Which occupied and virtual blocks of T1 and T2 matter: 11 electrons in 7 orbitals of ClO at 3.10 Å

ClO, with its nuclei 3.10 Å apart along z. We keep 11 electrons in 7 localized ROHF/cc-pVTZ orbitals of the doublet, and freeze the other 14. Filled in the mean field: 1 = s(O), 2 = σ(Cl–O), 3 = px(O), 4 = py(Cl), 5 = px(Cl). Half filled: 6 = py(O). Empty: 7 = σ*(Cl–O).

H = Σ h_pq E_pq + ½ Σ (pq|rs)(E_pq E_rs − δ_qr E_ps), where E_pq = a_p†a_q + b_p†b_q, and a and b annihilate up and down electrons. Our bounds are for this finite model, defined by these rounded integrals, with h_pq = h_qp, (pq|rs) = (qp|rs) = (rs|pq) and all others zero. All energies are in millihartree.
h11 = −5689, h22 = −4130, h33 = −5042, h44 = −3401, h55 = −3401, h66 = −5105, h77 = −4322, h12 = −87, h17 = 88, h27 = 744, h35 = 6, h46 = −15
(11|11) = 806, (11|22) = 441, (11|33) = 779, (11|44) = 165, (11|55) = 165, (11|66) = 793, (11|77) = 496, (22|22) = 398, (22|33) = 421, (22|44) = 320, (22|55) = 320, (22|66) = 426, (22|77) = 415, (33|33) = 811, (33|44) = 165, (33|55) = 165, (33|66) = 744, (33|77) = 471, (44|44) = 533, (44|55) = 474, (44|66) = 165, (44|77) = 319, (55|55) = 533, (55|66) = 165, (55|77) = 319, (66|66) = 844, (66|77) = 478, (77|77) = 444
(12|12) = 67, (13|13) = 159, (16|16) = 161, (17|17) = 84, (23|23) = 17, (24|24) = 14, (25|25) = 14, (26|26) = 18, (27|27) = 221, (36|36) = 41, (37|37) = 22, (45|45) = 29, (47|47) = 15, (57|57) = 15, (67|67) = 22
(11|12) = −8, (11|17) = 9, (11|27) = −283, (11|35) = −2, (11|46) = 6, (22|12) = 14, (22|17) = −17, (22|27) = −47, (22|35) = −1, (22|46) = 1, (33|12) = 1, (33|17) = −1, (33|27) = −261, (33|35) = −2, (33|46) = 6, (44|12) = 10, (44|17) = −16, (44|27) = 146, (44|46) = −5, (55|12) = 10, (55|17) = −16, (55|27) = 146, (55|35) = −1, (55|46) = −4, (66|12) = 1, (66|17) = −1, (66|27) = −267, (66|35) = −2, (66|46) = 6, (77|12) = 9, (77|17) = −12, (77|27) = −75, (77|35) = −1, (77|46) = 1
(12|17) = −75, (12|27) = 2, (13|15) = −1, (13|23) = 3, (13|25) = 2, (13|37) = −4, (13|57) = 1, (14|16) = 1, (16|24) = 2, (16|26) = 2, (16|47) = 1, (16|67) = −4, (17|27) = −5, (23|25) = 1, (23|37) = −19, (24|26) = 1, (24|47) = 14, (24|67) = −1, (25|57) = 14, (26|67) = −20, (27|35) = 1, (27|46) = −5

We want the energy E of the lowest doublet to within 0.2, using only some blocks of the three-index conditions. A block takes each factor from one class of the mean field's orbitals: occupied (o), {1,2,3,4,5}; singly occupied (s), {6}; virtual (v), {7}. The variational 2-RDM (two-electron reduced density matrix) lower bound, or bootstrap, is a semidefinite program. Its unknowns are the one- and two-body moments (expectation values), and it minimizes ⟨H⟩ under conditions that the true state meets. The moments that it finds, the minimizer, need not be those of any state. They can be taken real, and averaged over spin rotations and the changes of orbitals' signs that leave H unchanged. For an open shell, averaging over rotations makes the program smaller but the bound weaker. We start with the sum rules ⟨N⟩ = 11, ⟨E_pq N⟩ = 11⟨E_pq⟩ and ⟨S²⟩ = ¾, and with ⟨O†O⟩ ≥ 0 for every O that removes two electrons (the P condition), adds two (Q) or moves one (G). At each step we try further conditions, shortlist them, and from that list keep the cheapest that meets the target, or else the cheapest that gains at least nine tenths as much as the best. A new block can be a matrix of its own, or share one with other blocks, which adds the entries between them. If it joins the last matrix that we kept, we count only the rise in cost.

For orbital 1, say, α1 = a1†a1, β1 = b1†b1, α1′ = 1 − α1, n1 = E11, m1 = 2 − n1, q1 = n1 − 1, S1 is its spin, and z1 and s1 project on zero and single occupation. A configuration lists the number of electrons in each orbital. The upper bound comes from a trial state, here the lowest doublet eigenvector, at −28112.705. Its main configurations, with their weights rounded down, are 2212211 53.1%, 2112212 46.5%, 2211221 0.12%, 2111222 0.07%, 2222111 0.02%, 1212212 0.02%. Numbers are computed in floating point unless they are called proved. Proved bounds are rounded outwards. Unproved energies and gains can be off by 1 in their last digit, as we round them so that they add up. Working uses the printed numbers, an expectation value given without working uses the unrounded moments, and a 0 may be a small number rounded.

Step 1. P, Q and G give −28114.742, which leaves a gap of 2.037. We show a few of the moments, rounded, in units of 10⁻⁴. We mostly pick ones that differ a lot from the trial state's, or that a test below depends on.
moment | meaning | trial state | minimizer
q3 | excess electrons in px(O) | 3 | 6950
s3 | px(O) singly occupied | 9997 | 3045
z2 | σ(Cl–O) empty | 0 | 2487
q6q7 | excess electrons in py(O) times excess electrons in σ*(Cl–O) | 8 | 197
E21 | an electron from s(O) to σ(Cl–O) | 97 | 234
E72² | a pair from σ(Cl–O) to σ*(Cl–O) | 0 | −6214
E76² | a pair from py(O) to σ*(Cl–O) | 0 | −122
Against the trial state, the minimizer changes the terms of H that move no electrons by +7.35. Among the others, it saves most on moving a pair from σ(Cl–O) to σ*(Cl–O) (−137.33).

To find the numbered tests, we scan thousands of simple three-index inequalities at the minimizer, and pick a few that it breaks, favouring short ones with a large estimated gain.

Erdahl's T2 condition is ⟨O†O + OO†⟩ ≥ 0 for any sum O of products of a creator followed by two annihilators. The three-body terms cancel. T2′ extends T2 by letting each of its two squares add its own single annihilators, on any of the same orbitals, to O.
(1) This tests the amplitude for moving a pair from py(O) to σ*(Cl–O) with the T2′ operators u = E76a6, v = q6a7 and w = m5a7, writing (u,v) for ⟨u†v + vu†⟩.
(u,u) = ⟨½ − ½ s6 − ½ q6q7⟩ = 5000 − ½(9804) − ½(197) = −0.5, which is already impossible
(v,v) = ⟨1 − s6⟩ = 10000 − 9804 = 196
(w,w) = ⟨m5 + 2 z5⟩ = 202 + 2(1) = 204
(u,v) = ⟨−E76²⟩ = 122
(u,w) = 0
(v,w) = ⟨m5q6⟩ = 127
For O = 4u − 2v + w, (O,O) = 16(−0.5) + 4(196) + 204 − 16(122) + 8(0) − 4(127) = −1480, which is impossible. The trial state gives 186.

(2) This tests the spins and occupations of σ(Cl–O), px(O) and py(O) with the T2 operators u = b2†a2a6 and v = b3†a3a6.
(u,u) = ⟨α2β2′α6 + α2′β2α6′⟩ = ⟨½ m2 − z2 + ⅔ S2·S6⟩ = ½(6344) − 2487 + ⅔(−1994) ≈ −644, which is already impossible
(v,v) = ⟨α3β3′α6 + α3′β3α6′⟩ = ⟨½ s3 + ⅔ S3·S6⟩ = ½(3045) + ⅔(676) ≈ 1973
(u,v) = ⟨−a2†b3†b2a3⟩ = ⟨⅔ S2·S3⟩ = ⅔(−402) = −268
For O = 4u + v, (O,O) = 16(−644) + 1973 + 8(−268) = −10475, which is impossible. The trial state gives 6627.

T1 is like T2, but for products of three annihilators.
A condition's cost is its number of Lagrange multipliers: one for an equation or inequality, and r(r + 1)/2 for each spin block with r rows, which makes 3724 for P, Q and G. Its least eigenvalue is that of its matrix at the current minimizer, in the moments' units, with a row for each distinct product of operators. Its gain is the rise in the bound when we add it and solve again.
condition | cost | least eigenvalue | gain
T1 on ooo | 875 | 4259 | 0.000
T1 on oos | 380 | 1886 | 0.000
T1 on oov | 380 | 805 | 0.000
T1 on oss | 15 | −20 | 0.006
T1 on osv | 70 | 12 | 0.000
T1 on ovv | 15 | 346 | 0.000
T1 on ssv | 1 | 197 | 0.000
T1 on svv | 1 | 3731 | 0.000
T2 on o†oo | 9150 | 0.49 | 0.000
T2 on o†os | 1600 | −677 | 0.723
T2 on o†ov | 1600 | 0.51 | 0.000
T2 on o†ss | 15 | 1.4 | 0.000
T2 on o†sv | 70 | 2103 | 0.000
T2 on o†vv | 15 | 3829 | 0.000
T2 on s†oo | 380 | 1929 | 0.000
T2 on s†os | 70 | 3573 | 0.000
T2 on s†ov | 70 | −142 | 0.027
T2 on s†ss | 1 | 5097 | 0.000
T2 on s†sv | 4 | 4367 | 0.000
T2 on s†vv | 1 | 3534 | 0.000
T2 on v†oo | 380 | 4061 | 0.000
T2 on v†os | 70 | 1901 | 0.000
T2 on v†ov | 70 | 1326 | 0.000
T2 on v†ss | 1 | −0.84 | 0.000
T2 on v†sv | 4 | 832 | 0.000
T2 on v†vv | 1 | 4751 | 0.000
We keep T2 on o†os, and the gap falls to 1.314.

Step 2.
moment | meaning | trial state | minimizer
q3 | excess electrons in px(O) | 3 | 4100
s3 | px(O) singly occupied | 9997 | 5895
s7 | σ*(Cl–O) singly occupied | 5331 | 3490
z2 | σ(Cl–O) empty | 0 | 1502
E72² | a pair from σ(Cl–O) to σ*(Cl–O) | 0 | −3869

(3) This tests the spins and occupations of σ(Cl–O), px(O) and py(O) with the T2 operators u = b2†a2a3, v = b6†a3a6 and w = b7†a3a7.
(u,u) = ⟨α2β2′α3 + α2′β2α3′⟩ = ⟨½ m2 − z2 + ⅔ S2·S3⟩ = ½(5672) − 1502 + ⅔(−1812) = 126
(v,v) = ⟨α3α6β6′ + α3′α6′β6⟩ = ⟨½ s6 + ⅔ S3·S6⟩ = ½(9819) + ⅔(1398) = 5841.5
(w,w) = ⟨α3α7β7′ + α3′α7′β7⟩ = ⟨½ s7 + ⅔ S3·S7⟩ = ½(3490) + ⅔(−1591) ≈ 684
(u,v) = ⟨a2†b6†b2a6⟩ = ⟨−⅔ S2·S6⟩ = −⅔(−1428) = 952
(u,w) = ⟨a2†b7†b2a7⟩ = ⟨−⅔ S2·S7⟩ = −⅔(−11) ≈ 7.3
(v,w) = ⟨−a6†b7†b6a7⟩ = ⟨⅔ S6·S7⟩ = ⅔(−964) ≈ −643
For O = 5u − v − w, (O,O) = 25(126) + 5841.5 + 684 − 10(952) − 10(7.3) + 2(−643) = −1203.5, which is impossible. The trial state gives 8204.

From here on we list a block on its own only if its least eigenvalue is negative, and among the six lowest for single blocks. We try only a few shared matrices: up to five that add a block to the last matrix that we kept and, from step 3, up to two that pair new blocks of the other type, T1 or T2. Where there are more to choose from, we compare their least eigenvalues, and favour low ones. We solve with 30 conditions, and list 5.
condition | cost | least eigenvalue | gain
T2 on o†os and o†oo in one matrix | 16650 | −7.1 | 0.013
T2 on o†os and o†sv in one matrix | 695 | −33 | 0.059
T2 on o†os and s†os in one matrix | 695 | −0.86 | 0.003
T2 on o†os and v†os in one matrix | 695 | −29 | 0.054
T2 on o†os and v†sv in one matrix | 129 | −104 | 0.131
We keep T2 on o†os and v†sv in one matrix, and the gap falls to 1.183.

Step 3.
moment | meaning | trial state | minimizer
q3 | excess electrons in px(O) | 3 | 4964
q6 | excess electrons in py(O) | 20 | 208
s3 | px(O) singly occupied | 9997 | 5030
m2q6 | holes in σ(Cl–O) times excess electrons in py(O) | 8 | −126
E72² | a pair from σ(Cl–O) to σ*(Cl–O) | 0 | −4304

(4) This tests the amplitude for moving a pair from σ(Cl–O) to py(O) with the T2′ operators u = E26a6 and v = q6a2.
(u,u) = ⟨½ − ½ q6 − ½ s6 + ½ m2q6⟩ = 5000 − ½(208) − ½(9790) + ½(−126) = −62, which is already impossible
(v,v) = ⟨1 − s6⟩ = 10000 − 9790 = 210
(u,v) = ⟨−E62²⟩ = −93
For O = 5u + v, (O,O) = 25(−62) + 210 + 10(−93) = −2270, which is impossible. The trial state gives 114.

We solve with 31 conditions, and list 8.
condition | cost | least eigenvalue | gain
T2 on o†ss | 15 | −62 | 0.011
T2 on o†os, v†sv and o†oo in one matrix | 16950 | −3.0 | 0.011
T2 on o†os, v†sv and o†ov in one matrix | 4850 | −0.86 | 0.003
T2 on o†os, v†sv and o†ss in one matrix | 275 | −71 | 0.013
T2 on o†os, v†sv and o†sv in one matrix | 720 | −116 | 0.406
T2 on o†os, v†sv and v†os in one matrix | 720 | −102 | 0.279
T1 on oos and oss in one matrix | 520 | 16 | 0.000
T1 on oss and ovv in one matrix | 55 | 16 | 0.000
We keep T2 on o†os, v†sv and o†sv in one matrix, and the gap falls to 0.777.

Step 4.
moment | meaning | trial state | minimizer
q3 | excess electrons in px(O) | 3 | 3084
q6 | excess electrons in py(O) | 20 | 204
s3 | px(O) singly occupied | 9997 | 6913
m2q6 | holes in σ(Cl–O) times excess electrons in py(O) | 8 | −126
E72² | a pair from σ(Cl–O) to σ*(Cl–O) | 0 | −2492
Against the trial state, the minimizer changes the terms of H that move no electrons by −4.30. Among the others, it saves most on moving a pair from σ(Cl–O) to σ*(Cl–O) (−55.07).

(5) This tests a diagonal element of T2 on σ(Cl–O) and py(O), with u = E26a6.
(u,u) = ⟨½ − ½ q6 − ½ s6 + ½ m2q6⟩ = 5000 − ½(204) − ½(9794) + ½(−126) = −62, which is impossible. The trial state gives 3.8.

We solve with 30 conditions, and list 9.
condition | cost | least eigenvalue | gain
T2 on o†oo | 9150 | −0.43 | 0.000
T2 on o†ss | 15 | −62 | 0.011
T2 on o†os, v†sv, o†sv and o†oo in one matrix | 18450 | −2.0 | 0.017
T2 on o†os, v†sv, o†sv and o†ov in one matrix | 5475 | −3.5 | 0.001
T2 on o†os, v†sv, o†sv and o†ss in one matrix | 325 | −75 | 0.025
T2 on o†os, v†sv, o†sv and s†os in one matrix | 845 | −0.55 | 0.005
T2 on o†os, v†sv, o†sv and v†os in one matrix | 845 | −15 | 0.074
T1 on oos and oss in one matrix | 520 | 33 | 0.000
T1 on oss and ovv in one matrix | 55 | 35 | 0.000
We keep T2 on o†os, v†sv, o†sv and v†os in one matrix, and the gap falls to 0.703.

Step 5.
moment | meaning | trial state | minimizer
q3 | excess electrons in px(O) | 3 | 3002
s3 | px(O) singly occupied | 9997 | 6993
s6 | py(O) singly occupied | 9980 | 9521
q6q7 | excess electrons in py(O) times excess electrons in σ*(Cl–O) | 8 | −517
E72² | a pair from σ(Cl–O) to σ*(Cl–O) | 0 | −2769

(6) This tests a diagonal element of T1 on py(O) and σ*(Cl–O), with u = a6b6a7.
(u,u) = ⟨α6β6α7 + α6′β6′α7′⟩ = ⟨½ − ½ s6 + ½ q6q7⟩ = 5000 − ½(9521) + ½(−517) = −19, which is impossible. The trial state gives 13.9.

We solve with 29 conditions, and list 9.
condition | cost | least eigenvalue | gain
T1 on ssv | 1 | −19 | 0.001
T2 on o†ss | 15 | −119 | 0.045
T2 on o†os, v†sv, o†sv, v†os and o†oo in one matrix | 19950 | −1.3 | 0.014
T2 on o†os, v†sv, o†sv, v†os and o†ov in one matrix | 6100 | −0.28 | 0.002
T2 on o†os, v†sv, o†sv, v†os and o†ss in one matrix | 375 | −133 | 0.068
T2 on o†os, v†sv, o†sv, v†os and s†os in one matrix | 970 | −0.30 | 0.003
T2 on o†os, v†sv, o†sv, v†os and s†ss in one matrix | 73 | −5.4 | 0.008
T1 on osv and ssv in one matrix | 81 | −25 | 0.003
T1 on oos and ssv in one matrix | 406 | −23 | 0.002
The last addition has raised the gain of T2 on o†ss from 0.011 to 0.045. We keep T2 on o†os, v†sv, o†sv, v†os and o†ss in one matrix, and the gap falls to 0.635.

In one more step we solve with 28 conditions, but the one that we would keep narrows the gap by only 1%. We stop without it.

These five additions cost 3669, and fall short of the target. For comparison, P, Q and G would leave 1.978 with all of T1 at a cost of 6958, or 0.197 with all of T2′ at a cost of 74781.

For the member of the multiplet with Sz = S, which S₊ annihilates, instead of the average over rotations, P, Q and G alone would cost 10675 and leave an energy gap of 0.129.

For the conditions that we kept, the Lagrange multipliers write H as a constant plus terms with nonnegative expectation values (a sum-of-squares certificate, too long to print). Rounding them and the trial state, checking in exact arithmetic and rounding the result outwards proves −28113.340 ≤ E ≤ −28112.704.
Evaluating the certificate in the trial state shows where the remaining gap is, rounded so as to add up: 0.164 in Q, 0.151 in G and 0.320 in T2 on o†os, v†sv, o†sv, v†os and o†ss in one matrix. The other condition has under 0.001.